A sum of squares for a compass model on an open chain of eight sites

Each site has a spin ½ with Pauli matrices X, Y, Z, and a string is a product of these. Enclose the lowest eigenvalue E₀ of
  (a) H = −3X₁X₂ − 2Z₂Z₃ − 3X₃X₄ − 2Z₄Z₅ − 3Y₅Y₆ − 2X₆X₇ − 3Z₇Z₈
  (b) H = −3X₁X₂ − 3Z₂Z₃ − 4X₃X₄ − 4Z₄Z₅ − 4X₅X₆ − 3Z₆Z₇ − 3X₇X₈

Bounds are rounded outwards (lower ones down, upper ones up). Unless stated otherwise, percentages come from the rounded numbers as printed.

(a) Giving each term its own lowest eigenvalue, E₀ ≥ −18. The aim is to write the energy as a constant plus squares A†A, whose means cannot be negative. In A†A, two strings with real coefficients leave a cross term only if they commute, and a relative factor i reverses that. Take
  A₁ = 7 − 8X₃X₄ − 3iX₁Y₂Z₃ − 3iX₃Y₄Z₅
    A₁†A₁ = 131 − 112X₃X₄ + 48X₁Y₂Y₃X₄ − 48Z₄Z₅
  A₂ = 3 − 8X₆X₇ − iZ₄X₅Y₆ − 8iX₆Y₇Z₈
    A₂†A₂ = 138 − 48X₆X₇ − 16Z₄X₅Z₆X₇ − 128Z₇Z₈
  A₃ = 3Z₂ − 2Z₃ − 3iX₁Y₂ + iY₃X₄
    A₃†A₃ = 23 − 12Z₂Z₃ − 18X₁X₂ − 4X₃X₄ − 6X₁Y₂Y₃X₄
  A₄ = 3Y₅ − 3Y₆ − iZ₄X₅ − iZ₆X₇
    A₄†A₄ = 20 − 18Y₅Y₆ − 6Z₄Z₅ − 6X₆X₇ + 2Z₄X₅Z₆X₇
Let W = A₁†A₁ + A₂†A₂ + 8A₃†A₃ + 8A₄†A₄, and compare it with the energy term by term:
operator | coefficient in W | in 48H
X₁X₂ | 8·(−18) = −144 | −144
Z₂Z₃ | 8·(−12) = −96 | −96
X₃X₄ | −112 + 8·(−4) = −144 | −144
Z₄Z₅ | −48 + 8·(−6) = −96 | −96
Y₅Y₆ | 8·(−18) = −144 | −144
X₆X₇ | −48 + 8·(−6) = −96 | −96
Z₇Z₈ | −128 | −144
X₁Y₂Y₃X₄ | 48 + 8·(−6) = 0 | 0
Z₄X₅Z₆X₇ | −16 + 8·2 = 0 | 0
1 | 131 + 138 + 8·23 + 8·20 = 613 | 0
So 48H = W − 613 − 16Z₇Z₈. As ⟨W⟩ ≥ 0 and no string's mean exceeds 1 in size, E₀ ≥ (−613 − 16)/48 = −629/48 ≥ −13.1042.

For an upper bound, start from the uniform mixture with X₁X₂ = X₃X₄ = Y₅Y₆ = Z₇Z₈ = 1. With c = cos θ and s = sin θ, U = exp(iθG/2) has U†PU = cP + i·sPG if P anticommutes with G. Apply U in turn for
  G = X₃Y₄Z₅, c₁ = 24/25, s₁ = 7/25
  G = X₁Y₂Z₃, c₂ = 24/25, s₂ = 7/25
  G = X₆Y₇Z₈, c₃ = 24/25, s₃ = −7/25
Only products of the fixed strings have nonzero means in the starting state, so ⟨X₁X₂⟩ = c₂ = 24/25, ⟨Z₂Z₃⟩ = s₂ = 7/25, ⟨X₃X₄⟩ = c₁c₂ = 576/625, ⟨Z₄Z₅⟩ = s₁ = 7/25, ⟨Y₅Y₆⟩ = c₁c₃ = 576/625, ⟨X₆X₇⟩ = −s₃ = 7/25, ⟨Z₇Z₈⟩ = c₃ = 24/25. This gives ⟨H⟩ = −3·(24/25) − 2·(7/25) − 3·(576/625) − 2·(7/25) − 3·(576/625) − 2·(7/25) − 3·(24/25) = −12.9696.

Hence −13.1042 ≤ E₀ ≤ −12.9696, a gap of 1.0% of the trial energy's depth below the spectrum's mean (at 0). Numerically (uncertified) E₀ ≈ −13.0078, so the lower bound has 72% of the slack. Of the unrounded lower bound's slack in the ground state, in shares rounded to add up, the squares in turn hold 14%, 15%, 47%, 4%, and the leftover terms 20%.

(b) Term by term, E₀ ≥ −24. H is unchanged by the site permutation (1 8)(2 7)(3 6)(4 5). Average the ground state over the group that this generates, and write ≃ between operators that then have equal means. Then H ≃ −6X₁X₂ − 6Z₂Z₃ − 8X₃X₄ − 4Z₄Z₅. Take
  A₁ = 3 − 4X₃X₄ − iX₁Y₂Z₃ − 2iX₃Y₄Z₅
    A₁†A₁ = 30 − 24X₃X₄ + 8X₁Y₂Y₃X₄ − 16Z₄Z₅
  A₂ = 3Z₂ − 2Z₃ − 2iX₁Y₂ + iY₃X₄
    A₂†A₂ = 18 − 12Z₂Z₃ − 12X₁X₂ − 4X₃X₄ − 4X₁Y₂Y₃X₄
Let W = A₁†A₁ + 2A₂†A₂:
operator | in W | in 4H
X₁X₂ | 2·(−12) = −24 | −24
Z₂Z₃ | 2·(−12) = −24 | −24
X₃X₄ | −24 + 2·(−4) = −32 | −32
Z₄Z₅ | −16 | −16
X₁Y₂Y₃X₄ | 8 + 2·(−4) = 0 | 0
1 | 30 + 2·18 = 66 | 0
So 4H ≃ W − 66. As ⟨W⟩ ≥ 0, E₀ ≥ −33/2 = −16.5.

For an upper bound, take these blocks side by side (unnormalized, with Z = 1 on ↑):
  |↑⟩ − |↓⟩ on site 1, with ⟨X₁⟩ = −1
  3|↑↑⟩ + 2|↑↓⟩ − 2|↓↑⟩ − 3|↓↓⟩ on sites 2 and 3, with ⟨X₂⟩ = −12/13, ⟨X₃⟩ = 12/13, ⟨Z₂Z₃⟩ = 5/13
  5|↑↑⟩ + 3|↑↓⟩ + 3|↓↑⟩ + 5|↓↓⟩ on sites 4 and 5, with ⟨X₄⟩ = ⟨X₅⟩ = 15/17, ⟨Z₄Z₅⟩ = 8/17
  3|↑↑⟩ + 2|↑↓⟩ + 2|↓↑⟩ + 3|↓↓⟩ on sites 6 and 7, with ⟨X₆⟩ = ⟨X₇⟩ = 12/13, ⟨Z₆Z₇⟩ = 5/13
  |↑⟩ + |↓⟩ on site 8, with ⟨X₈⟩ = 1
A term's mean is the product of its parts' means in the blocks. This gives ⟨H⟩ = −3·(−1)·(−12/13) − 3·(5/13) − 4·(12/13)·(15/17) − 4·(8/17) − 4·(15/17)·(12/13) − 3·(5/13) − 3·(12/13) = −3590/221 ≤ −16.2443.

Hence −16.5 ≤ E₀ ≤ −16.2443, a gap of 1.6% of the trial energy's depth below the spectrum's mean (at 0). Numerically E₀ ≈ −16.3417, so the lower bound has 62% of the slack. The squares hold 48%, 52%.